Weighted clusters for the transverse-field Ising antiferromagnet on a bond-depleted triangular lattice, J = (1, 1, 1, 1), h = 2

Spins 1/2 with Pauli matrices X, Y, Z sit on an infinite triangular lattice with 1/12 of its bonds removed. Its 2D cell has four sites (A1, A2, B1, B2), and B2(−1,1) is B2 shifted by (−1,1) cells. Each cell's eleven bonds form four symmetry classes:
class 1, J₁ = 1: A1–B1, A1–B2(−1,1), A2–B1(1,−1), A2–B2 (making squares)
class 2, J₂ = 1: A1–B1(1,0), A1–B2, A2–B1, A2–B2(−1,0) (making squares)
class 3, J₃ = 1: B1–B2(−1,0) (making dimers)
class 4, J₄ = 1: A1–A2, A1–A2(0,1) (making chains)
H = Σ J ZᵢZⱼ − h Σ Xᵢ counts each bond once, with h = 2. Bound the ground-state energy per site, e.

Bounds are rounded outwards (lower ones down, upper ones up). Unless stated otherwise, gaps and percentages come from the printed numbers.

Let z₁, z₂, z₃, z₄ be the means of ⟨ZZ⟩ over each class and x(A), x(B) those of ⟨X⟩ over each letter's sites. Then e = z₁ + z₂ + 0.25 z₃ + 0.5 z₄ − x(A) − x(B). A site's X term anticommutes with its half of its bonds, of norm 3 at an A site and 2.5 at a B site. Their squares add, so e ≥ −(1/2)√(2² + 3²) − (1/2)√(2² + 2.5²) ≥ −3.4036.

Any state bounds e from above. These repeat a unit along the given cell vectors, perhaps with commuting or disjoint gates on top, so that interval arithmetic can evaluate them on the infinite lattice.
optimized unit | repeated by | e ≤
16 unentangled spins | (2,−1) (0,2) | −2.1198
16 spins with 44 commuting gates exp(−iθSᶻSᶻ), one a bond, in local axes | (2,−1) (0,2) | −2.2314
one 16-site cluster | (2,−1) (0,2) | −2.2029
one 16-site cluster joined by three 4-site gates | (2,−2) (1,1) | −2.2502

For Anderson's cluster bound, spread one cell's total couplings, 4 for z₁, 4 for z₂, 1 for z₃, 2 for z₄, −4 for x(A) and −4 for x(B), over the matching terms in a cluster, to make an operator W. Averaged over its symmetry copies, ⟨W⟩ = 4e in the ground state, so e ≥ λ/4 for its lowest eigenvalue λ. The weights can be tuned, and other terms added with weights that cancel over equivalent places, since neither changes that average. These are five of 37 clusters tried with tuned weights, each the best trade-off of bound and simplicity in its size range, except III, picked as a weaker contrast:
I, B1 with its five neighbours: B1, B2(−1,0), A2, A1(−1,0), A1, A2(−1,1)
II, A1 with its six neighbours and one further site: A1, B2, B1(1,0), A2(1,0), A2, A2(0,1), B1, B2(−1,1)
III, a class-3 bond with its six neighbours: B1, B2(−1,0), A2, A1(−1,0), A1, A1(0,−1), A2(−1,0), A2(−1,1)
IV, A1 with its six neighbours and four further sites: A1, B2, B1(1,0), A2(1,0), B1, B2(−1,1), A2(−1,1), A2, A2(0,1), A1(1,0), A1(1,−1)
V, A1 with its six neighbours and six further sites: A1, B2, B1(1,0), A2(1,0), B1, B2(−1,1), A2(−1,1), A2, A2(0,1), B1(0,1), B2(−1,0), A1(1,0), A1(1,−1)

The table has certified lower bounds on e, with the number of free weights in brackets. The gap is from a row's best bound to the best trial state's energy, relative to that energy's magnitude, 2.2502.
cluster | sites | bonds by class | equal weights | tuned weights | added pair terms | added three-site terms | gap | seconds
I | 6 | 2+4+1+2 | −2.5169 | −2.3786 (3) | −2.3772 (5) | −2.3761 (12) | 5.6% | 0.2
II | 8 | 4+6+1+2 | −2.4171 | −2.3416 (6) | −2.3397 (12) | −2.3382 (33) | 3.9% | 0.8
III | 8 | 4+4+1+4 | −2.3633 | −2.3633 (1) | none free | none free | 5.0% | 0.2
IV | 11 | 8+6+1+4 | −2.3886 | −2.3130 (11) | −2.3043 (41) | not run | 2.4% | 3
V | 13 | 8+8+3+4 | −2.4086 | −2.3074 (14) | −2.2920 (60) | not run | 1.9% | 32
On V, tuned weights close 64% of the gap from −2.4086 and added pair terms 9.7%.

Number the sites of IV from 1 to 11. Each row's terms share its weight evenly.
for | terms | equal weight | mean in a ground state of that W | tuned weight
z₁ | 1–5, 1–6 | 1 | −0.280 | 1.8
z₁ | 2–8, 3–9 | 1 | −0.324 | 1.3
z₁ | 2–11, 3–10 | 1 | −0.225 | 0.8
z₁ | 5–7, 6–7 | 1 | −0.372 | 0.1
z₂ | 1–2, 1–3 | 4/3 | −0.188 | 2.4
z₂ | 2–4, 3–4 | 4/3 | −0.163 | 1
z₂ | 5–8, 6–9 | 4/3 | −0.331 | 0.6
z₃ | 2–3 | 1 | −0.335 | 1
z₄ | 1–8, 1–9 | 1 | −0.051 | 1.7
z₄ | 4–10, 4–11 | 1 | −0.284 | 0.3
x(A) | 1 | −4/7 | 0.842 | −3.1
x(A) | 4 | −4/7 | 0.848 | −0.1
x(A) | 7 | −4/7 | 0.860 | 0
x(A) | 8, 9 | −8/7 | 0.871 | −0.6
x(A) | 10, 11 | −8/7 | 0.907 | −0.2
x(B) | 2, 3 | −2 | 0.800 | −3.3
x(B) | 5, 6 | −2 | 0.842 | −0.7
Equal weights let z₂ be −0.331 on 5–8 but −0.163 on the equivalent 2–4. Tuning gives these two terms the weights 0.30 and 0.50, and both means become −0.175 in a mixture of the tuned W's lowest states. With these rounded weights, interval Cholesky factorization proves W ≥ −9.2540, so e ≥ −2.3135. The table's −2.3130 comes from a separate certificate, with the weights tuned to seven decimals.

That optimum still tells apart operators that the lattice makes equivalent. Added terms equalize the sets (a), (b) and (c) in turn, each the best of up to four tried, using three of the 30 further free weights.
set | added terms | mean just before its turn | weight
(a) | Y₁Y₇ | −0.010 | 0.139
(a) | Y₉Y₁₀, Y₈Y₁₁ | −0.156 | −0.139
(b) | Y₈Y₉ | 0.023 | −0.057
(b) | Y₁₀Y₁₁ | 0.183 | 0.057
(c) | Y₂Y₇, Y₃Y₇ | 0.006 | −0.086
(c) | Y₆Y₁₀, Y₅Y₁₁ | 0.095 | 0.086
The 17 earlier weights are now 1.665, 1.327, 0.927, 0.081, 2.4, 0.996, 0.604, 1, 1.717, 0.283, −2.999, −0.097, 0.002, −0.74, −0.166, −3.431, −0.569. With this rounding, W ≥ −9.2332, so e ≥ −2.3083, a gain of 0.0052. With unrounded weights, the three steps bring 49%, 31% and 20% of the gain. The table's −2.3043 comes from a separate certificate, with all 41 free weights tuned to seven decimals.

The best lower bound is the table's entry for V with added pair terms, whose certificate isn't printed. So −2.2920 ≤ e ≤ −2.2502, which is 0.1304 to 0.1722 below the unentangled state's −2.1198. Diagonalizing 16 sites with periods (2,−1) (0,2) gives an uncertified −2.2895.
uncertified mean | optimum of cluster V | best trial state | difference × coefficient in e
z₁ | −0.2981 | −0.2168 | 0.0813
z₂ | −0.1778 | −0.1218 | 0.0560
z₃ | −0.2113 | −0.1870 | 0.0061
z₄ | −0.1022 | −0.1253 | −0.0116
x(A) | 0.8614 | 0.9003 | −0.0389
x(B) | 0.8507 | 0.9019 | −0.0512
The last column adds up to 0.0417, which differs from cluster V's gap of 0.0418 owing to rounding.

Retuning cluster IV, without added terms, at other values of h gives these bounds, beside some of its uncertified means:
h | e ≥ | x(A) | x(B)
0.5 | −1.3271 | 0.33 | 0.33
1 | −1.5663 | 0.63 | 0.57
1.5 | −1.9085 | 0.78 | 0.73
2.5 | −2.7530 | 0.91 | 0.90
3 | −3.2124 | 0.93 | 0.93
4 | −4.1613 | 0.96 | 0.96
Used as a trial state at another h, the original ground state has energy e + (−0.5 x(A) − 0.5 x(B))(h − 2), which can't be below that row's bound. Since e ≤ −2.2502, h = 4 gives 0.5 x(A) + 0.5 x(B) ≤ (−4.1613 + 2.2502)/(−2) ≤ 0.956 and h = 1 gives 0.5 x(A) + 0.5 x(B) ≥ (−1.5663 + 2.2502)/1 ≥ 0.683.